Bounds on the spin states of a linear σ bridge between a t₂g³ ion with an empty e_g orbital and an e_g² ion

The cluster has seven orbitals and seven electrons, with model parameters in eV:
- ion A: orbitals xz, yz, xy and z² at ε = −3.6, with z² raised by 2; U = 4, J = 0.6
- ligand L: orbital z at ε = 0; no interaction
- ion B: orbitals z² and x²−y² at ε = −2.8; U = 4, J = 0.6
Each atom has Σ εᵢnᵢ + U Σ nᵢ↑nᵢ↓, plus Kanamori's (U − 5J/2)nᵢnⱼ − 2J Sᵢ·Sⱼ + J(c†ᵢ↑c†ᵢ↓cⱼ↓cⱼ↑ + h.c.) for each pair of its orbitals. The hopping −t Σσ (c†ᵢσ cⱼσ + h.c.) has t = 0.8 for A(z²)–L(z) and B(z²)–L(z).

E(S) is this finite model's lowest energy with total spin S, measured from −7.6 eV, the rounded minimum without hopping. Which spin is lowest, and how much of the Hilbert space does a proof need?

Bounds are rounded outwards (lower ones down, upper ones up, after a tiny safety margin that can shift even round values). Differences and percentages come from the printed numbers, and those marked ≤ are rounded up.

Write n(s) for an atom with n electrons and spin s. The atomic multiplets used below are
- A: 3(3/2) at −4.2; 3(1/2) at −2.4; 4(2) at 0.8; 4(1) at 3.2; 5(3/2) at 11.6
- L: 0 for any filling
- B: 1(1/2) at −2.8; 2(1) at −3.4; 2(0) at −2.2; 3(1/2) at 0.6

Sort the states of spin S into classes by the multiplet on each atom. If a state's parts have lengths xₖ, then ⟨H⟩ ≥ Σ fₖxₖ² − 2Σ τₖₗxₖxₗ, where fₖ is class k's atomic energy and τₖₗ, for l < k, is the norm of the hopping between two classes. So this comparison matrix's lowest eigenvalue bounds E(S) from below. H also conserves the parity of the electron count in each of {A(z²), L(z), B(z²)}, A(xz), A(yz), A(xy) and B(x²−y²), so each parity sector can have its own matrix, and E(S) is at least the least of their bounds. Numerically a lowest state lies in (odd, odd, odd, odd, odd) for S = 1/2, 3/2 and 5/2. There the matrix has 19 classes for S = 1/2, 19 classes for S = 3/2 and nine classes for S = 5/2, of which the table lists the main ones.

class | A L B | f | τ to earlier rows, S = 1/2 | τ to earlier rows, S = 3/2 | τ to earlier rows, S = 5/2 | x² at the bound, S = 5/2 | true weight
1 | 3(3/2) 2(0) 2(1) | 0 | – | – | – | 0.927 | 0.929
2 | 3(3/2) 2(0) 2(0) | 1.2 | no such state | – | no such state | – | –
3 | 3(1/2) 2(0) 2(1) | 1.8 | – | – | no such state | – | –
4 | 3(3/2) 1(1/2) 3(1/2) | 4 | 0.800 to 1 | 0.800 to 1, 0.800 to 2 | 0.800 to 1 | 0.033 | 0.033
5 | 4(2) 1(1/2) 2(1) | 5 | 0.894 to 1 | 0.894 to 1 | 0.894 to 1 | 0.030 | 0.029
6 | 4(2) 2(0) 1(1/2) | 5.6 | no such state | 0.980 to 5 | 0.980 to 5 | 0.0009 | 0.0005
7 | 3(1/2) 1(1/2) 3(1/2) | 5.8 | 0.800 to 3 | 0.800 to 3 | no such state | – | –
8 | 4(2) 1(1/2) 2(0) | 6.2 | no such state | 0.894 to 2, 0.566 to 6 | 0.566 to 6 | 0.00003 | 0.00002
9 | 4(1) 1(1/2) 2(1) | 7.4 | 0.693 to 1, 0.980 to 3 | 0.693 to 1, 0.980 to 3 | 0.693 to 1 | 0.008 | 0.007
10 | 4(1) 2(0) 1(1/2) | 8 | 0.980 to 9 | 0.980 to 9 | no such state | – | –
11 | 4(1) 1(1/2) 2(0) | 8.6 | 0.566 to 10 | 0.693 to 2, 0.566 to 10 | no such state | – | –
12 | 4(2) 0(0) 3(1/2) | 9 | no such state | 0.800 to 4, 0.980 to 5, 0.566 to 8 | 0.800 to 4, 0.980 to 5, 0.566 to 8 | 0.001 | 0.0009
13 | 4(1) 0(0) 3(1/2) | 11.4 | 0.800 to 4, 0.800 to 7, 0.980 to 9, 0.566 to 11 | 0.800 to 4, 0.800 to 7, 0.980 to 9, 0.566 to 11 | no such state | – | –
14 | 5(3/2) 0(0) 2(1) | 15.8 | 0.894 to 5, 0.693 to 9 | 0.894 to 5, 0.693 to 9 | 0.894 to 5, 0.693 to 9 | 0.0002 | 0.0002
the rest | … | … | … | … | … | <0.0001 | <0.0001

With their entries unrounded, the whole matrices' lowest eigenvalues are at least −0.3712, −0.4048 and −0.3757. Next, keep all states below a cut in f. Alone they give an upper bound. Keeping their coupling to the rest, whose own block is replaced by floors from its comparison matrix, gives a lower bound. For S = 5/2 the cuts keep 1, 4, 13, 33 and 46 of 48 states. The last row is a verified diagonalization, and the others took 3.8 s in all.

method | E(1/2) | E(3/2) | E(5/2)
classes by charge alone | ≥ −0.5818 | ≥ −0.5868 | ≥ −0.4131
classes by multiplet | ≥ −0.3713 | ≥ −0.4224 | ≥ −0.3759
classes by multiplet and parity | ≥ −0.3712 | ≥ −0.4048 | ≥ −0.3757
cut at 1 eV | [−0.372, 0.001] | [−0.405, 0.001] | [−0.376, 0.001]
cut at 3 eV | [−0.372, 0.001] | [−0.405, 0.001] | [−0.376, 0.001]
cut at 6 eV | [−0.3711, −0.2997] | [−0.3853, −0.3006] | [−0.3708, −0.3021]
cut at 10 eV | [−0.3659, −0.3588] | [−0.3677, −0.3622] | [−0.3708, −0.3679]
cut at 16 eV | [−0.3659, −0.3658] | [−0.3677, −0.3676] | [−0.3708, −0.3707]
all states | [−0.36584, −0.36583] | [−0.36769, −0.36768] | [−0.37076, −0.37075]

For S = 5/2 the multiplet bound in the sector shown misses the last row's upper end by 0.00495 eV, or 1.3% of |E(5/2)|, which measures the gain from hopping. Making the true state's couplings between classes all negative changes nothing, so the slack comes from its parts not attaining the norms and floors. The ground state is a sextet, as the same diagonalization puts the spins not shown at or above 4.999 eV, and the quartet is 3.06 to 3.08 meV higher. Given its upper bound, the rows down to the cut at 10 eV already exclude the other spins shown. Comparing the bounds by multiplet and parity with each other would wrongly favour S = 3/2. Successive intervals from S = 1/2 are in the ratio 1 : 1.66, where a Heisenberg coupling gives 1 : 5/3 and pure double exchange gives equal ones.

With every hopping scaled, the bound by multiplet and parity and a numerical eigenvector give these brackets.

factor | E(1/2) | E(3/2) | E(5/2) | width/|E(5/2)|
0.25 | [−0.02400, −0.02397] | [−0.02415, −0.02397] | [−0.02402, −0.02399] | ≤0.13%
0.5 | [−0.09526, −0.09491] | [−0.0977, −0.0950] | [−0.09561, −0.09526] | 0.37%
1.5 | [−0.808, −0.781] | [−0.944, −0.789] | [−0.823, −0.802] | 2.6%
2 | [−1.393, −1.310] | [−1.699, −1.330] | [−1.414, −1.362] | 3.8%